A Delsarte–Yudin test of an eigenspace embedding of the bilinear-forms graph of 2×3 matrices over GF(2) as a ground state of 1/(r² + 2) on S²⁰

N = 64 classical particles lie on the unit sphere in ℝ²¹, and r is the chord between two. The energy E sums 1/(r² + 2) over all 2016 pairs, and E₀ is its minimum. The candidate is the vertices of the bilinear-forms graph of 2×3 matrices over GF(2), which is distance-regular with intersection array {21, 12; 1, 6}, projected on the eigenspace 5 of its adjacency matrix and normalized.

Bounds are rounded outwards (lower ones down, upper ones up). Unlike other decimals, differences from a bound (also as percentages) use its printed value.

A vertex has 21, 42 others at graph distances 1, 2. The eigenvalue equation for the inner products t_i at distance i reads 21t₁ = 5, 1 + 8t₁ + 12t₂ = 5t₁, so they are 5/21, −1/7. Their squares sum to 64/21 over all vertices, which confirms the dimension 64/(64/21) = 21.

With t = x·y = 1 − r²/2, a pair has f(t) = 1/(4 − 2t). The zonal polynomials of S²⁰ are P₁ = t, P₂ = (21t² − 1)/20, P₃ = (23t³ − 3t)/20, P₄ = (575t⁴ − 138t² + 3)/440, … Decimals are calculated from unrounded values, and then rounded.
t | partners n | f | P₂ | P₃ | P₄
−1/7 | 42 | 7/30 | −1/35 | 31/1715 | 127/132055
5/21 | 21 | 21/74 | 1/105 | −187/9261 | −0.0067620
So E/N = ½ Σ n f = 5831/740. The candidate's structure factors S_k = 1 + Σ n P_k are S₁ = 0, S₂ = 0, S₃ = 2944/2205, S₄ = 8320/9261, so it's a 2-design. Any configuration's S_k are sums of squares, and for h = Σ c_k P_k,
2E/N = 64c₀ − h(1) + Σ n (f − h) + Σ_(k≥1) c_k S_k.
A bound needs h ≤ f and c₁, c₂, … ≥ 0.

Interpolating f at its own −1/7, −1/7, 5/21, 5/21 gives Newton coefficients 7/30, 49/450, 343/5550, 2401/68450, and h = 8659/34225 + 0.129451 P₁ + (3724/61605) P₂ + (4802/157435) P₃. It proves E₀/N ≥ 7.8593, and misses the candidate by (c₃S₃)/2 ≈ 0.0204.

In an ideal 3-design, the 63 partners would have Σt = −1, Σt² = 43/21, Σt³ = −1. Gauss quadrature puts them at the roots of 441t² + 210t − 11, with weights 7, 56. The divided differences of f at −11/21, −11/21, 1/21, 1/21 are
order 0: 21/106, 21/106, 21/82, 21/82
order 1: 441/5618, 441/4346, 441/3362
order 2: 9261/230338, 9261/178186
order 3: 0.0205934
Newton's products expand as
t + 11/21 = 11/21 + P₁
(t + 11/21)² = 142/441 + (22/21) P₁ + (20/21) P₂
(t + 11/21)²(t − 1/21) = 320/9261 + (400/1127) P₁ + (20/21) P₂ + (20/23) P₃
So h = 0.252889 + 0.127927 P₁ + 0.0579043 P₂ + 0.0179073 P₃. The slack f − h = (194481/9443858)(t + 11/21)²(t − 1/21)²/(2 − t) is nonnegative on [−1, 1). Hence E₀/N ≥ (64c₀ − h(1))/2 ≈ (64 × 0.252889 − 0.456628)/2, and
7.8641 ≤ E₀/N ≤ 7.8798.

These bounds differ by 0.0157, which is 17% of the 0.0922 saved over random positions. Of the slack, 6.8% comes from t = −1/7, 16.6% from t = 5/21 and 76.6% from S₃. The candidate is not a ground state: numerical descent reaches a verified E/N ≤ 7.8657, which is below the candidate's E/N by 0.0140, or 89% of the gap. So 7.8641 ≤ E₀/N ≤ 7.8657.

Lower degrees give 7.812 (degree 1, contacts at −0.016) and 7.855 (degree 2, contacts at −1, 0.017).